From DQ towards DQG, one inequality at a time: doublet FeS⁺, (5e, 4o)

The bond length is set to 2.05 Å. H is the Coulomb Hamiltonian of 5 electrons in the 4 natural orbitals of a ²B₁ CASSCF/cc-pVDZ solution, with 18 inner orbitals (11 a₁, 1 a₂, 3 b₁, 3 b₂) kept full. This finite model is defined by its integrals in double precision, and its lower bounds say nothing about the continuum.

Orbitals (C2v labels; main atomic weights; outer means beyond the valence shells):
1 (b₂): S 3pπ
2 (a₁): σ on S; S 3p 71%, S 3s 17%
3 (b₁): S 3pπ
4 (a₁): partly outer σ

The determinant Φ with occupations |2210⟩ and unpaired spins up lies at −1659.4909 hartree. E is H's lowest doublet eigenvalue, in millihartree (mEh) from there, and −E will be called the correlation energy. Starting from the DQ lower bound, how much does each short violated inequality of type G buy?

Energy bounds are rounded outwards (lower ones down, upper ones up). The gaps and percentages that follow come from the printed numbers, and are rounded up where marked ≤.

⟨H⟩ is linear in the one- and two-electron density matrices (the moments), so its minimum under conditions that every state obeys is a lower bound, here certified in interval arithmetic. The minimizing moments are called the optimum. With annihilators a, occupations n = a†a and their total N, ⟨B†B⟩ ≥ 0 for any linear combination B of monomials aa (D), a†a† (Q) or a†a (G). With S_z = S = 1/2, the sum rules are ⟨X(N↑ − 3)⟩ = ⟨X(N↓ − 2)⟩ = ⟨XS₊⟩ = 0 for X = 1 or a†a.

Full CI (5 ²B₁ functions) gives a state Ψ with the leading weights |2210⟩ 0.994, |2012⟩ 0.0053 and occupations 2.000, 1.989, 1.000, 0.011. Ψ proves E ≤ −7.6291 and is numerically exact, so a lower bound's gap to that is its own slack. DQ gives E ≥ −8.412, a gap of 10% of the correlation energy, and DQG gives E ≥ −7.6292 (≤ 0.0014%, in 0.1 s). Each step below finds a few monomials that expose a violation in the last optimum, imposes the condition on all their combinations (a small block of its matrix), and minimizes again. Progress is given as a share of the way from DQ to DQG. Moments are uncertified, and those of the DQ optimum include the occupations 1.987, 1.988, 1.013, 0.012.

Step 1. The optimum violates G on orbital 4 [partly outer σ]. For B = a†₄↑a₄↓, B†B = (1−n₄↑)n₄↓ = n₄↓ − n₄↑n₄↓ has the rounded mean 0.000 in Ψ, but −0.003 in that optimum. Then E ≥ −7.765, up by 0.647, and 83% of the way.

Step 2. The optimum violates G on orbitals 2 [σ on S], 3 [S 3pπ] and 4 [partly outer σ]. Take B₁ = a†₄↑a₂↑, B₂ = n₃↓ and B₃ = a†₂↓a₄↓.
rounded mean of | Ψ | after step 1
B₁†B₁ = n₂↑(1−n₄↑) = n₂↑ − n₂↑n₄↑ | 0.9945 | 0.9942
B₂†B₂ = n₃↓ | 0.0001 | 0.0120
B₃†B₃ = (1−n₂↓)n₄↓ = n₄↓ − n₂↓n₄↓ | 0.0053 | 0.0057
B₁†B₂ = n₃↓a†₂↑a₄↑ | 0.0000 | −0.0046
B₁†B₃ = a†₂↑a₄↑a†₂↓a₄↓ = a†₂↑a†₂↓a₄↓a₄↑ | −0.0724 | −0.0739
B₂†B₃ = n₃↓a†₂↓a₄↓ | 0.0000 | −0.0060
For B = B₁ + 4B₂ + 10B₃, the last column gives ⟨B†B⟩ = 0.9942 + 16×0.0120 + 100×0.0057 − 8×0.0046 − 20×0.0739 − 80×0.0060 = −0.2386, against 0.0781 in Ψ. Then E ≥ −7.740, up by 0.025, and 86% of the way.

Step 3. The optimum violates G on orbital 2 [σ on S]. For B = a†₂↑a₂↓, B†B = (1−n₂↑)n₂↓ = n₂↓ − n₂↑n₂↓ has the rounded mean 0.0000 in Ψ, but −0.0008 in that optimum. Then E ≥ −7.675, up by 0.065, and 94% of the way.

Step 4. The optimum violates G on orbitals 1 [S 3pπ] and 2 [σ on S]. Take B₁ = a†₁↑a₂↑ and B₂ = a†₂↓a₁↓.
rounded mean of | Ψ | after step 3
B₁†B₁ = (1−n₁↑)n₂↑ = n₂↑ − n₁↑n₂↑ | 0.0002 | 0.0001
B₂†B₂ = n₁↓(1−n₂↓) = n₁↓ − n₁↓n₂↓ | 0.0054 | 0.0000
B₁†B₂ = a†₂↑a₁↑a†₂↓a₁↓ = a†₂↑a†₂↓a₁↓a₁↑ | 0.0009 | 0.0010
In the last column B₂ has a mean square of about zero, which by Cauchy–Schwarz leaves no room for such a cross term. For B = B₁ − B₂, ⟨B†B⟩ = 0.0001 + 0.0000 − 2×0.0010 = −0.0019, against 0.0038 in Ψ. Then E ≥ −7.664, up by 0.011, and 96% of the way.

Step 5. The optimum violates G on orbitals 2 [σ on S], 3 [S 3pπ] and 4 [partly outer σ]. Take B₁ = a†₄↓a₂↓, B₂ = a†₂↑a₄↑ and B₃ = n₃↓.
rounded mean of | Ψ | after step 4
B₁†B₁ = n₂↓(1−n₄↓) = n₂↓ − n₂↓n₄↓ | 0.9945 | 0.9945
B₂†B₂ = (1−n₂↑)n₄↑ = n₄↑ − n₂↑n₄↑ | 0.0053 | 0.0053
B₃†B₃ = n₃↓ | 0.0001 | 0.0043
B₁†B₂ = a†₂↓a₄↓a†₂↑a₄↑ = a†₂↑a†₂↓a₄↓a₄↑ | −0.0724 | −0.0726
B₁†B₃ = n₃↓a†₂↓a₄↓ | 0.0000 | −0.0007
B₂†B₃ = n₃↓a†₄↑a₂↑ | 0.0000 | −0.0020
For B = B₁ + 11B₂ + 4B₃, the last column gives ⟨B†B⟩ = 0.9945 + 121×0.0053 + 16×0.0043 − 22×0.0726 − 8×0.0007 − 88×0.0020 = −0.0742, against 0.0446 in Ψ. Then E ≥ −7.654, up by 0.010, and 97% of the way.

Step 6. The optimum violates G on orbitals 2 [σ on S] and 4 [partly outer σ]. Take B₁ = a†₄↑a₂↓ and B₂ = a†₄↑a₄↓.
rounded mean of | Ψ | after step 5
B₁†B₁ = n₂↓(1−n₄↑) = n₂↓ − n₂↓n₄↑ | 0.99444 | 0.99434
B₂†B₂ = (1−n₄↑)n₄↓ = n₄↓ − n₄↑n₄↓ | 0.00002 | 0.00000
B₁†B₂ = (1 − n₄↑)a†₂↓a₄↓ | −0.00452 | −0.00745
For B = B₁ + 82B₂, the last column gives ⟨B†B⟩ = 0.99434 + 6724×0.00000 − 164×0.00745 = −0.22746, against 0.38764 in Ψ. Then E ≥ −7.639, up by 0.015, and 99% of the way.

Step 7. The optimum violates G on orbitals 1 [S 3pπ] and 2 [σ on S]. Take B₁ = a†₂↑a₁↑ and B₂ = a†₁↓a₂↓.
rounded mean of | Ψ | after step 6
B₁†B₁ = n₁↑(1−n₂↑) = n₁↑ − n₁↑n₂↑ | 0.00529 | 0.00527
B₂†B₂ = (1−n₁↓)n₂↓ = n₂↓ − n₁↓n₂↓ | 0.00017 | 0.00012
B₁†B₂ = a†₁↑a₂↑a†₁↓a₂↓ = a†₁↑a†₁↓a₂↓a₂↑ | 0.00093 | 0.00096
In the last column the cross term's size exceeds the Cauchy–Schwarz limit √(0.00527×0.00012) = 0.00080. For B = B₁ − 5B₂, ⟨B†B⟩ = 0.00527 + 25×0.00012 − 10×0.00096 = −0.00133, against 0.00024 in Ψ. Then E ≥ −7.639, with no visible gain.

Step 8. The optimum violates G on orbitals 2 [σ on S], 3 [S 3pπ] and 4 [partly outer σ]. Take B₁ = a†₄↑a₃↑, B₂ = a†₄↓a₃↓ and B₃ = a†₂↓a₃↓.
rounded mean of | Ψ | after step 7
B₁†B₁ = n₃↑(1−n₄↑) = n₃↑ − n₃↑n₄↑ | 0.994460 | 0.994439
B₂†B₂ = n₃↓(1−n₄↓) = n₃↓ − n₃↓n₄↓ | 0.000082 | 0.000095
B₃†B₃ = (1−n₂↓)n₃↓ = n₃↓ − n₂↓n₃↓ | 0.000082 | 0.000083
B₁†B₂ = a†₃↑a₄↑a†₄↓a₃↓ = −a†₃↑a†₄↓a₄↑a₃↓ | 0.000041 | 0.000043
B₁†B₃ = a†₃↑a₄↑a†₂↓a₃↓ = a†₂↓a†₃↑a₄↑a₃↓ | −0.009038 | −0.009541
B₂†B₃ = −n₃↓a†₂↓a₄↓ | 0.000000 | 0.000089
For B = B₁ − 38B₂ + 66B₃, the last column gives ⟨B†B⟩ = 0.994439 + 1444×0.000095 + 4356×0.000083 − 76×0.000043 − 132×0.009541 − 5016×0.000089 = −0.215937, against 0.273928 in Ψ. Then E ≥ −7.638, up by 0.001, and 99% of the way.

Step 9. The optimum violates G on orbitals 2 [σ on S] and 4 [partly outer σ]. Take B₁ = a†₂↑a₄↓ and B₂ = a†₂↑a₂↓.
rounded mean of | Ψ | after step 8
B₁†B₁ = (1−n₂↑)n₄↓ = n₄↓ − n₂↑n₄↓ | 0.005271 | 0.005244
B₂†B₂ = (1−n₂↑)n₂↓ = n₂↓ − n₂↑n₂↓ | 0.000021 | 0.000000
B₁†B₂ = (1 − n₂↑)a†₄↓a₂↓ | −0.000329 | −0.000388
In the last column B₂ has a mean square of about zero, which by Cauchy–Schwarz leaves no room for such a cross term. For B = B₁ + 9B₂, ⟨B†B⟩ = 0.005244 + 81×0.000000 − 18×0.000388 = −0.001740, against 0.001050 in Ψ. Then E ≥ −7.634, up by 0.004, and 99.4% of the way.

Some later steps, taken in the same way:
step | type | the block's lowest eigenvalue | E ≥ | of the way | gap over −E
10 | G | −0.000036 | −7.634 | 99.4% | 0.064%
14 | G | −0.000012 | −7.630 | 99.9% | 0.012%

At step 10, withdrawing the block of step 1, 2, 3, 4, 5, 6, 7, 8 or 9 would cost under 0.001, under 0.001, under 0.001, under 0.001, 0.001, 0.015, under 0.001, under 0.001 or under 0.001 mEh. After step 14 the search finds nothing more to add. After step 14, the whole matrix still has an eigenvalue of −0.00006 in G.